Barta's bound for the Heisenberg model on a 16-site fragment of the honeycomb lattice

For 16 spins 1/2, H = Σ Sᵢ·Sⱼ over 16 bonds: 1–3, 2–3, 2–5, 3–6, 4–5, 5–7, 6–8, 7–8, 8–9, 9–10, 9–12, 10–13, 11–12, 11–14, 14–15, 15–16. Bound the lowest energy E with total Sᶻ = 1, and the step from E to the lowest energy with Sᶻ = 2.

Bounds are rounded outwards (lower ones down, upper ones up) unless marked “about”. Errors and the step's range come from the printed bounds.

Rotating the sublattice {3,5,8,10,12,14,16} by π about z (Marshall) makes every exchange element −1/2, so E ≥ min Hψ/ψ for any ψ > 0 on the 11,440 configurations with 7 spins down. By Lieb–Mattis the ground state has spin (9 − 7)/2 = 1, so E is its energy. If a counts antiparallel bonds, ψ = 1 has Hψ/ψ = 4 − a. As a is at most 16 and averages 16×2×7×9/(16×15) = 42/5, −12 ≤ E ≤ −4.400.

Take ψ = tᵃ with t = 1.39. Exchanging an antiparallel bond's spins adds −½t^(the change in a) to the diagonal energy. The worst configuration at each a:
a | configurations | down spins of the worst | Hψ/ψ
16 | 1 | {3,5,8,10,12,14,16} | −4 − ½(2t⁻¹ + 5t⁻² + 8t⁻³ + t⁻⁴) ≥ −7.637
15 | 4 | {3,5,8,9,11,13,15} | −3.5 − ½(6t⁻¹ + 5t⁻² + 4t⁻³) ≥ −7.697
14 | 27 | {3,5,8,9,11,13,16} | −3 − ½(t + 1 + 5t⁻¹ + 3t⁻² + 4t⁻³) ≥ −7.515
13 | 134 | {3,5,6,10,12,14,16} | −2.5 − ½(t³ + 1 + 6t⁻¹ + 4t⁻² + t⁻³) ≥ −7.723
12 | 430 | {3,5,8,9,10,14,15} | −2 − ½(t³ + t² + 2t + 2t⁻¹ + 2t⁻² + 4t⁻³) ≥ −7.681
11 | 988 | {3,5,6,11,12,13,15} | −1.5 − ½(2t³ + t + 2 + 3t⁻¹ + 2t⁻² + t⁻³) ≥ −7.664
10 | 1706 | {3,5,6,11,12,13,16} | −1 − ½(2t³ + t² + 2t + 1 + 2t⁻¹ + t⁻² + t⁻³) ≥ −7.707
9 | 2210 | {2,3,8,9,10,14,15} | −0.5 − ½(2t³ + t² + 3t + 1 + 2t⁻¹) ≥ −7.457
8 | 2235 | {3,4,6,11,12,13,16} | −½(2t³ + 2t² + 3t + 1) ≥ −7.203
7 | 1822 | {4,6,8,9,10,14,15} | 0.5 − ½(3t³ + 2t² + 2t) ≥ −6.851
6 | 1141 | {2,3,6,10,11,13,14} | 1 − ½(3t³ + 3t²) ≥ −5.927
5 | 524 | {1,3,6,7,8,11,14} | 1.5 − ½(t⁴ + 2t³ + 2t²) ≥ −4.985
4 | 174 | {1,2,3,9,10,12,13} | 2 − ½(t⁴ + 2t³ + t²) ≥ −3.519
3 | 38 | {1…5,10,13} | 2.5 − ½(3t³) ≥ −1.529
2 | 6 | {1,2,3,5,6,7,8} | 3 − ½(t⁴ + t²) ≥ 0.167
So E ≥ −7.723. Raising t worsens the row a = 10, and lowering it a = 13. Numerically, those values of a hold 7.5% and 20% of the true state's weight.

For comparison, H is the sum of the stars of 1, 2 and 3 bonds around {3,5,8,10,12,14,16}, with the minima −(1 + 2)/4, −(2 + 2)/4 and −(3 + 2)/4, so E ≥ −0.75 − 3×1 − 3×1.25 = −7.5.

The eigenvector certifies −6.81560 ≤ E ≤ −6.81559. Barta's and Rayleigh's bounds, each optimized, with parameters counted after symmetry and errors relative to that upper end:
  tᵃ (1 parameter): −7.722 (13%) and −6.329 (7.1%)
  a factor per bond and site (24 parameters, 0.3 s): −7.259 (6.5%) and −6.577 (3.5%)
  + pairs at distance 2 (39 parameters, 0.6 s): −7.193 (5.5%) and −6.691 (1.8%)
  + all pairs (83 parameters, 8 s): −6.986 (2.5%) and −6.794 (0.32%)
Rayleigh's best t is about 1.687, and at its unrounded value Barta's bound is about −11.4.

With 6 spins down, such functions give [−6.624, −6.477]. So by them alone the step lies between −6.624 + 6.794 = 0.17 and −6.477 + 6.986 = 0.509. That sector's eigenvector certifies [−6.49825, −6.49824], and the two eigenvectors narrow the difference to [0.31734, 0.31736].